Overlapping pair projectors on a graph of six sites and seven bonds

Each site has d states, and Pᵢⱼ projects two sites on the pair state (i,j) = Σₖ|kk⟩/√d. Enclose the lowest eigenvalue E₀ of
  (a) H = −3P₁₂ − 2P₁₃ − 4P₂₃ − 3P₂₄ − 3P₃₅ − 3P₄₅ − 2P₄₆, with d = 4
  (b) H = −3P₁₂ − 3P₁₃ − P₂₃ − 3P₂₄ − 4P₃₅ − 3P₄₅ − 4P₄₆, with d = 3
  (c) H = −4P₁₂ − 2P₁₃ − 4P₂₃ − 3P₂₄ − 4P₃₅ − 4P₄₅ − 3P₄₆, with d = 3

Bounds, including intermediate ones, are rounded outwards (lower ones down, upper ones up). Percentages come from the rounded numbers as printed.

(a) Giving each term its own lowest eigenvalue, E₀ ≥ −20. Two projectors that share a site obey PP′P = P/d², so their ranges overlap by 1/d. Divide each bond's coupling into weights w for its two ends. Around one site, Σ wP is then at most the top eigenvalue of the Gram matrix with diagonal w and other entries √(ww′)/d. That matrix is diagonal plus rank one, so a number λ, no less than any w, is at least that eigenvalue if Σ w/(dλ − (d − 1)w) ≤ 1. Split −H into the left sides of
  3P₁₂ + (5/2)P₂₃ + 2P₂₄ ≤ 3.85, as 3/6.4 + 2.5/7.9 + 2/9.4 ≤ 0.9980
  2P₁₃ + (3/2)P₂₃ + 2P₃₅ ≤ 2.8, as 2/5.2 + 1.5/6.7 + 2/5.2 ≤ 0.9932
  P₂₄ + 2P₄₅ + 2P₄₆ ≤ 2.66, as 1/7.64 + 2/4.64 + 2/4.64 ≤ 0.9930
  P₃₅ + P₄₅ ≤ 1.25, as 1/2 + 1/2 = 1
So E₀ ≥ −10.56.

For an upper bound, take 3a + b + c with a = (1,2)(3,5)(4,6), b = (1,5)(2,3)(4,6), c = (1,6)(2,3)(4,5). Two such products, drawn together, form loops, and overlap by d^(loops − pairs). Pᵢⱼ multiplies that by 1 if i and j are an odd number of steps apart on a loop, by 1/d if an even number, and by 1/d² if on different loops. So
  ⟨a|H|a⟩ = −(8 + 12/16) = −35/4
  ⟨a|b⟩ = 1/4, ⟨a|H|b⟩ = −(1/4)(12 + 2/4 + 6/16) = −103/32
  ⟨a|c⟩ = 1/16, ⟨a|H|c⟩ = −(1/16)(18 + 2/4) = −37/32
  ⟨b|H|b⟩ = −(6 + 14/16) = −55/8
  ⟨b|c⟩ = 1/4, ⟨b|H|c⟩ = −(1/4)(9 + 11/16) = −155/64
  ⟨c|H|c⟩ = −(7 + 13/16) = −125/16
and ⟨H⟩ = [9·(−35/4) + 6·(−103/32) + 6·(−37/32) − 55/8 + 2·(−155/64) − 125/16]/[9 + 6·(1/4) + 6·(1/16) + 1 + 2·(1/4) + 1] = −3985/428 ≤ −9.3107.

Hence −10.56 ≤ E₀ ≤ −9.3107, a gap of 15% of the trial energy's depth below the spectrum's mean (at −5/4). Numerically (uncertified) E₀ ≈ −9.8727, so the lower bound has 55% of the slack.

(b) Term by term, E₀ ≥ −21. Split −H into the left sides of
  2P₁₂ + P₁₃ ≤ 2.19, as 2/2.57 + 1/4.57 ≤ 0.9971
  P₁₂ + (1/2)P₂₃ + (1/2)P₂₄ ≤ 1.21, as 1/1.63 + 0.5/2.63 + 0.5/2.63 ≤ 0.9938
  2P₁₃ + (1/2)P₂₃ + 3P₃₅ ≤ 3.55, as 2/6.65 + 0.5/9.65 + 3/4.65 ≤ 0.9978
  (5/2)P₂₄ + (5/2)P₄₅ + 4P₄₆ ≤ 5.2, as 2.5/10.6 + 2.5/10.6 + 4/7.6 ≤ 0.9981
  P₃₅ + (1/2)P₄₅ ≤ 1.1, as 1/1.3 + 0.5/2.3 ≤ 0.9867
So E₀ ≥ −53/4 = −13.25.

For an upper bound, take 4a + b + c with a = (1,2)(3,5)(4,6), b = (1,3)(2,5)(4,6), c = (1,6)(2,4)(3,5). So
  ⟨a|H|a⟩ = −(11 + 10/9) = −109/9
  ⟨a|b⟩ = 1/3, ⟨a|H|b⟩ = −(1/3)(14 + 1/3 + 6/9) = −5
  ⟨a|c⟩ = 1/3, ⟨a|H|c⟩ = −(1/3)(14 + 7/9) = −133/27
  ⟨b|H|b⟩ = −(7 + 14/9) = −77/9
  ⟨b|c⟩ = 1/9, ⟨b|H|c⟩ = −(1/9)(17 + 4/3) = −55/27
  ⟨c|H|c⟩ = −(7 + 14/9) = −77/9
and ⟨H⟩ = [16·(−109/9) + 8·(−5) + 8·(−133/27) − 77/9 + 2·(−55/27) − 77/9]/[16 + 8·(1/3) + 8·(1/3) + 1 + 2·(1/9) + 1] = −1987/159 ≤ −12.4968.

Hence −13.25 ≤ E₀ ≤ −12.4968, a gap of 7.4% of the trial energy's depth below the spectrum's mean (at −7/3). Numerically E₀ ≈ −12.7371, so the lower bound has 68% of the slack.

(c) Term by term, E₀ ≥ −24. Split −H into the left sides of
  4P₁₂ + (5/2)P₂₃ + (3/2)P₂₄ ≤ 4.86, as 4/6.58 + 2.5/9.58 + 1.5/11.58 ≤ 0.9984
  2P₁₃ + (3/2)P₂₃ + (5/2)P₃₅ ≤ 3.43, as 2/6.29 + 1.5/7.29 + 2.5/5.29 ≤ 0.9964
  (3/2)P₂₄ + (5/2)P₄₅ + 3P₄₆ ≤ 4.06, as 1.5/9.18 + 2.5/7.18 + 3/6.18 ≤ 0.9971
  (3/2)P₃₅ + (3/2)P₄₅ ≤ 2, as 1.5/3 + 1.5/3 = 1
So E₀ ≥ −14.35.

For an upper bound, take 3a + b + c with a = (1,2)(3,5)(4,6), b = (1,6)(2,3)(4,5), c = (1,2)(3,6)(4,5). So
  ⟨a|H|a⟩ = −(11 + 13/9) = −112/9
  ⟨a|b⟩ = 1/9, ⟨a|H|b⟩ = −(1/9)(22 + 2/3) = −68/27
  ⟨a|c⟩ = 1/3, ⟨a|H|c⟩ = −(1/3)(15 + 9/9) = −16/3
  ⟨b|H|b⟩ = −(8 + 16/9) = −88/9
  ⟨b|c⟩ = 1/3, ⟨b|H|c⟩ = −(1/3)(12 + 2/3 + 10/9) = −124/27
  ⟨c|H|c⟩ = −(8 + 16/9) = −88/9
and ⟨H⟩ = [9·(−112/9) + 6·(−68/27) + 6·(−16/3) − 88/9 + 2·(−124/27) − 88/9]/[9 + 6·(1/9) + 6·(1/3) + 1 + 2·(1/3) + 1] = −5072/387 ≤ −13.1059.

Hence −14.35 ≤ E₀ ≤ −13.1059, a gap of 12% of the trial energy's depth below the spectrum's mean (at −8/3). Numerically E₀ ≈ −13.6595, so the lower bound has 56% of the slack.